The spinless Salpeter equation for two quarks of mass 0.5 GeV in a Coulomb-plus-two-thirds-power potential

In the continuum in three dimensions (ħ = c = 1, r in GeV⁻¹), H = 2√(p² + 0.25) + V(r), with V = −0.4/r + 0.4r^(2/3). Bound the lowest level E for ℓ = 0, 1 and 3. Gaps are relative to the kinetic energy, without the rest mass.

Bounds are rounded outwards (lower ones down, upper ones up). Gaps and other percentages come from the printed numbers.

Two local substitutes for the root give lower bounds. One is Herbst's inequality, which in the sector ℓ is |p| ≥ C/r with C = 2Γ(ℓ/2 + 1)²/Γ(ℓ/2 + ½)². It's applied after √(p² + 0.25) ≥ s|p| + 0.5√(1 − s²) for any s in [0, 1]. The other uses that the square root is operator monotone: for any φ(r), 0.25 + p² ≥ M = 0.25 + φ′ + (2ℓ + 2)φ/r − φ², so H ≥ V + 2√M if M ≥ 0. From above, the root lies below each tangent (0.25 + p² + μ²)/(2μ), which gives a Schrödinger operator, and Ritz's method can take it exactly in momentum space. All bounds are proved in interval arithmetic. Brackets show the gap to the best bound on the other side.

For ℓ = 0, where the kinetic energy is about 0.443 (uncertified):
- With C = 2/π and s = 0.68, V + 1.36C/r ≥ 0.8333, with its minimum at r ≈ 1.4, and the mass adds about 0.7332, so E ≥ 1.566 (86%).
- φ = 0.5/r gives M = 0.25/r² + 0.25 and E ≥ 1.413 (120%), tightest at r ≈ 1.1.
- φ = 0.22/r + 0.5r/√(4 + r²) gives M = 0.1716/r² + 0.25 + 1.28/√(4 + r²) − 0.25r²/(4 + r²) − 0.5r²/(4 + r²)^(3/2) and E ≥ 1.887 (13%), tightest at r ≈ 0.74 and 2.6.
- φ = 0.17/r + 0.5r/√(4 + r²) − 0.69e^(−5r) gives M = 0.1411/r² + 0.25 + 1.33/√(4 + r²) − 0.25r²/(4 + r²) − 0.5r²/(4 + r²)^(3/2) − 1.1454e^(−5r)/r + 3.45e^(−5r) + 0.69r e^(−5r)/√(4 + r²) − 0.4761e^(−10r) and E ≥ 1.903 (9.6%), tightest at r ≈ 0.89 and 2.5.
- The best φ solves a Klein–Gordon problem: a validated node count shows 0.25 + p² ≥ max(1.93 − V, 0)²/4, so E ≥ 1.930 (3.5%).
- The nonrelativistic tangent μ = 0.5 adds 1 to the level of p²/0.5 + V, at most 1.0526, so E ≤ 2.053 (28%).
- The tangent μ = 0.71 adds about 1.0621 to the level of p²/0.71 + V, at most 0.9264, so E ≤ 1.989 (13%).
- The radial function e^(−0.58r) has ⟨V⟩ ≈ 0.4948 and ⟨p²⟩ = 0.3364, so Jensen's inequality would put its kinetic term below 1.5316. Its momentum density, ∝ p²/(p² + 0.3364)⁴, gives about 1.4543, so E ≤ 1.950 (4.5%).
- Polynomials of 4, 6 and 8 terms times e^(−1.2r) give E ≤ 1.94656, 1.94554 and 1.94550 (1.3 s).
So 1.930 ≤ E ≤ 1.94550, a gap of 3.5%. The last Ritz step gained 0.26% of that.

For ℓ = 1, where the kinetic energy is about 0.490 (uncertified):
- With C = π/2 and s = 0.71, V + 1.42C/r ≥ 1.4406, with its minimum at r ≈ 3.2, and the mass adds about 0.7042, so E ≥ 2.144 (51%).
- φ = 1.5/r gives M = 2.25/r² + 0.25 and E ≥ 2.112 (58%), tightest at r ≈ 3.0.
- φ = 0.3/r + 0.1667r e^(−0.1r) gives M = 0.81/r² + 0.25 + 0.73348e^(−0.1r) − 0.01667r e^(−0.1r) − 0.02778889r²e^(−0.2r) and E ≥ 2.380 (3.2%), tightest at r ≈ 2.5 and 7.2.
- φ = 0.055/r + 0.124r e^(−0.1r) + 0.173r/√(1 + r²) gives M = 0.161975/r² + 0.25 + 0.60636e^(−0.1r) − 0.0124r e^(−0.1r) − 0.015376r²e^(−0.2r) + 0.84597/√(1 + r²) − 0.042904r²e^(−0.1r)/√(1 + r²) − 0.029929r²/(1 + r²) − 0.173r²/(1 + r²)^(3/2) and E ≥ 2.3890 (1.4%), tightest at r ≈ 2.4 and 5.0.
- The best φ gives E ≥ 2.3907 (1.1%).
- The nonrelativistic tangent μ = 0.5 adds 1 to the level of p²/0.5 + V, at most 1.51070, so E ≤ 2.5107 (24%).
- The tangent μ = 0.74 adds about 1.07784 to the level of p²/0.74 + V, at most 1.34657, so E ≤ 2.4245 (6.9%).
- The radial function r e^(−0.59r) has ⟨V⟩ ≈ 0.90668 and ⟨p²⟩ = 0.3481, so Jensen's inequality would put its kinetic term below 1.54674. Its momentum density, ∝ p⁴/(p² + 0.3481)⁶, gives about 1.49689, so E ≤ 2.4036 (2.6%).
- Polynomials of 4, 6 and 8 terms times r e^(−1.2r) give E ≤ 2.397543, 2.395889 and 2.395876 (1.2 s).
So 2.3907 ≤ E ≤ 2.395876, a gap of 1.1%. The last Ritz step gained 0.25% of that.

For ℓ = 3, where the kinetic energy is about 0.631 (uncertified):
- With C = 9π/8 and s = 0.78, V + 1.56C/r ≥ 2.1727, with its minimum at r ≈ 5.9, and the mass adds about 0.6258, so E ≥ 2.798 (27%).
- φ = 4/r gives M = 12/r² + 0.25 and E ≥ 2.780 (30%), tightest at r ≈ 5.8.
- φ = 0.12/r + 0.173r e^(−0.1r) gives M = 0.8256/r² + 0.25 + 1.51548e^(−0.1r) − 0.0173r e^(−0.1r) − 0.029929r²e^(−0.2r) and E ≥ 2.952 (2.4%), tightest at r ≈ 6.9.
- φ = 0.28/r + 0.124r e^(−0.1r) + 0.498r/√(400 + r²) gives M = 1.8816/r² + 0.25 + 1.04656e^(−0.1r) − 0.0124r e^(−0.1r) − 0.015376r²e^(−0.2r) + 4.20312/√(400 + r²) − 0.123504r²e^(−0.1r)/√(400 + r²) − 0.248004r²/(400 + r²) − 0.498r²/(400 + r²)^(3/2) and E ≥ 2.9630 (0.68%), tightest at r ≈ 4.2 and 8.1.
- The best φ gives E ≥ 2.9648 (0.40%).
- The nonrelativistic tangent μ = 0.5 adds 1 to the level of p²/0.5 + V, at most 2.12961, so E ≤ 3.1297 (26%).
- The tangent μ = 0.81 adds about 1.11864 to the level of p²/0.81 + V, at most 1.87123, so E ≤ 2.9899 (4.0%).
- The radial function r³ e^(−0.67r) has ⟨V⟩ ≈ 1.33956 and ⟨p²⟩ = 0.4489, so Jensen's inequality would put its kinetic term below 1.67201. Its momentum density, ∝ p⁸/(p² + 0.4489)¹⁰, gives about 1.63500, so E ≤ 2.9746 (1.6%).
- Polynomials of 4, 6 and 8 terms times r³ e^(−r) give E ≤ 2.967320, 2.967314 and 2.967314 (1.3 s).
So 2.9648 ≤ E ≤ 2.967314, a gap of 0.40%. The last Ritz step gained under 0.1% of that.

The step from ℓ = 0 to ℓ = 1 is therefore between 0.445 and 0.466 GeV.